The best shape of cluster for the extended Hubbard model on the lonsdaleite lattice at n = 1

Spin-½ electrons move on an infinite three-dimensional lattice with sites A, B, C and D in each cell. Each cell's bonds, with the far end's cell offset in brackets, are of two types:
  α: A–B, C–D
  β: B–C, C–B(1,0,0), C–B(0,1,0), D–A(0,0,1), D–A(1,0,1), D–A(0,1,1)
Each site has four bonds.

  H = Σ_bonds [−t T_ij + V q_i q_j] + Σ_sites (U/2) q_i²,

with T_ij = Σ_σ (c†_iσ c_jσ + h.c.) and q_i = n_i − 1. Here t = 1, V = −0.5 and U = 4. There is n = 1 electron per site, and e is the ground-state energy per site.

Which of these clusters of seven sites gives the highest lower bound on e? Sites are named by position, so B100 is site B of cell (1,0,0).
  (a) A000 B000 C000 D000 A001 B001 C001
  (b) B000 C000 D000 A001 B001 C001 B010
  (c) B010 C010 D010 C100 B110 A111 B111
  (d) A010 B010 C010 B100 C100 B110 B200
  (e) A000 B000 C000 D000 A001 B010 A011
  (f) C000 D000 A001 B001 C001 A011 A101
  (g) B010 C010 D010 C100 D100 B110 A111
  (h) C000 D000 B010 C010 B100 C100 B110
  (i) C010 D010 C100 D100 B110 C110 A111

Bounds are rounded outwards (lower ones down, upper ones up), and a tiny safety margin can shift even round values. Gaps come from the printed numbers.

Averaging a ground state over the lattice's symmetries keeps its energy and gives equivalent terms equal means. All sites are equivalent. So if a cluster operator h has the same total coefficient, for each type of term, as one cell of H, then 4e = ⟨h⟩, which is at least the lowest level λ of h over all sectors of particle number and Sᶻ. Particle–hole symmetry makes a chemical potential unnecessary. A cluster's means refer to the lowest state of h, or to a mixture if there are several. A cell has two α bonds and six β bonds, so with the sites numbered as listed, equal weights are:
cluster | bonds | shape | weight of a bond (α, β) | of a site
(a) | α 12 34 56, β 23 45 67 | path | 2/3, 2 | 4/7
(b) | α 23 45, β 12 27 34 56 | tree | 1, 3/2 | 4/7
(c) | α 23 67, β 12 25 36 45 | tree | 1, 3/2 | 4/7
(d) | α 12, β 23 36 45 56 57 | tree | 2, 6/5 | 4/7
(e) | α 12 34, β 23 36 45 47 | tree | 1, 3/2 | 4/7
(f) | α 12 34, β 23 26 27 45 | tree | 1, 3/2 | 4/7
(g) | α 23 45, β 12 26 37 46 57 | 6-ring, one dangling site | 1, 6/5 | 4/7
(h) | α 12, β 13 15 34 47 56 67 | 6-ring, one dangling site | 2, 1 | 4/7
(i) | α 12 34, β 15 27 35 47 56 | 6-ring, one dangling site | 1, 6/5 | 4/7

Upper bounds come from trial states. Uncorrelated sites, filled at random so as to minimize just the on-site terms, have energy 0. A Hartree–Fock state (local spins up to 0.33, hardly any net spin) gives e ≤ −0.7937. Separate rods holding 3/4 of the bonds, in matrix-product states of bond dimension 50, give e ≤ −0.6561. A gap is the distance from a lower bound to −0.7937, relative to the energy 0.7937 gained over the uncorrelated sites.

N lists the particle numbers in one optimal mixture, with uncertified probabilities.
cluster | equal weights | optimized weights | gap | N | seconds
(a) | −2.1050 | −2.0104 | 153% | 6 (0.14), 7 (0.72), 8 (0.14) | 2
(b) | −1.7565 | −1.4478 | 82% | 7 (0.77), 8 (0.21), others (0.02) | 8
(c) | −1.7235 | −1.4355 | 81% | 5 (0.01), 6 (0.06), 7 (0.76), 8 (0.16), 9 (0.01) | 3
(d) | −1.7375 | −1.6004 | 102% | 6 (0.04), 7 (0.92), 8 (0.04) | 1
(e) | −1.6592 | −1.4226 | 79% | 6 (0.115), 7 (0.770), 8 (0.115) | 1
(f) | −1.5264 | −1.1725 | 48% | 2 (0.01), 5 (0.01), 6 (0.06), 7 (0.85), 8 (0.05), 9 (0.01), 12 (0.01) | 4
(g) | −1.5668 | −1.4321 | 80% | 6 (0.03), 7 (0.93), 8 (0.03), others (0.01) | 2
(h) | −1.6087 | −1.4173 | 79% | 7 | 1
(i) | −1.5523 | −1.4747 | 86% | 6 (0.015), 7 (0.970), 8 (0.015) | 0.7

Cluster (f) is best either way. More bonds do not settle it: (g) has 7, against 6 in (f). Reweighting helps (f) most, by 0.3539.

The weights of (a) round to
  h = −0.45 T_12 − 1.01 T_34 − 0.54 T_56 − 2.78 T_23 − 2.94 T_45 − 0.28 T_67 + 1.61 q_2² + 2.07 q_3² + 2.26 q_4² + 1.88 q_5² + 0.22 q_6² − 0.04 q_7² − 0.27 q_1 q_2 − 0.45 q_3 q_4 − 0.28 q_5 q_6 − 1.39 q_2 q_3 − 1.26 q_4 q_5 − 0.35 q_6 q_7.
With 0, 1, 2, … electrons the lowest levels are about 4.00, 0.21, −3.21, −5.65, −7.86, −7.91, −8.044, −8.040, −8.044, −7.91, −7.86, −5.65, −3.21, 0.21, 4.00. The proved minimum gives e ≥ −8.0439/4 ≥ −2.0110. A separate certificate, not shown, has less rounded coefficients, and its own minimum over all particle numbers gives −2.0104.

The weights of (h) round to
  h = −2 T_12 − 5.15(T_13 + T_15)/2 − 0.49(T_34 + T_56)/2 − 0.36(T_47 + T_67)/2 + 5.42 q_1² + 0.07 q_2² + 2.13(q_3² + q_5²)/2 + 0.34(q_4² + q_6²)/2 + 0.04 q_7² − q_1 q_2 − 2.63(q_1 q_3 + q_1 q_5)/2 + 0.25(q_3 q_4 + q_5 q_6)/2 − 0.62(q_4 q_7 + q_6 q_7)/2.
The levels are about 4.00, −1.04, −4.53, −5.25, −5.46, −5.53, −5.657, −5.669, −5.657, −5.53, −5.46, −5.25, −4.53, −1.04, 4.00. The proved minimum gives e ≥ −5.6690/4 ≥ −1.4173.

For (f), h is the sum over rows of the coefficient times the average of the operators.
operators | equal share | mean at equal shares (uncertified) | optimized coefficient, rounded
T_ij on α bonds, total −2:
  T_12 | 1/2 | 0.67 | −1.97
  T_34 | 1/2 | 0.78 | −0.03
T_ij on β bonds, total −6:
  T_23 | 1/4 | 0.98 | −2.06
  T_26, T_27 | 1/2 | 1.04 | −3.94
  T_45 | 1/4 | 1.63 | 0
q_i², total 8:
  q_1² | 1/7 | 0.09 | 0.05
  q_2² | 1/7 | 0.39 | 7.64
  q_3² | 1/7 | 0.25 | 0.2
  q_4² | 1/7 | 0.32 | 0
  q_5² | 1/7 | 0.28 | 0
  q_6², q_7² | 2/7 | 0.18 | 0.11
q_i q_j on α bonds, total −1:
  q_1 q_2 | 1/2 | −0.05 | −0.96
  q_3 q_4 | 1/2 | −0.06 | −0.04
q_i q_j on β bonds, total −3:
  q_2 q_3 | 1/4 | −0.10 | −1.18
  q_2 q_6, q_2 q_7 | 1/2 | −0.11 | −1.81
  q_4 q_5 | 1/4 | −0.23 | −0.01
The levels are about 4.00, −1.99, −4.695, −4.694, −4.691, −4.693, −4.695, −4.692, −4.695, −4.693, −4.691, −4.694, −4.695, −1.99, 4.00. The proved minimum gives e ≥ −4.6954/4 ≥ −1.1739. A separate certificate with less rounded coefficients gives −1.1725. Equal weights let ⟨T_45⟩ exceed ⟨T_23⟩ by 0.65, and the optimum brings both to about 0.88. Site 5 ends up nearly unused.

The gap 0.3788 of (f) splits among the terms of H by the difference of their uncertified means:
term | coefficient per site | mean in the bound | in the best trial state | part of the gap
T_ij on α bonds | −0.5 | 0.8764 | 0.7191 | 0.079
T_ij on β bonds | −1.5 | 0.8796 | 0.7174 | 0.243
q_i² | 2 | 0.2633 | 0.2887 | 0.051
q_i q_j on α bonds | −0.25 | −0.0580 | −0.0646 | 0.002
q_i q_j on β bonds | −0.75 | −0.0588 | −0.0643 | 0.004

Two shapes can share H, each adding its own λ. Pairing (f) with (a), (b), (c), (d), (e), (g), (h) or (i) gains nothing at this precision.

Result: −1.1725 ≤ e ≤ −0.7937, a gap of 48%. The lower bound comes from the separate certificate for cluster (f).

With U and V set to zero, the optimized bounds become (a) −3.0867, (b) −2.3453, (c) −2.3453, (d) −2.5486, (e) −2.3453, (f) −2.0001, (g) −2.3453, (h) −2.3411 and (i) −2.4306, so the lead is unchanged.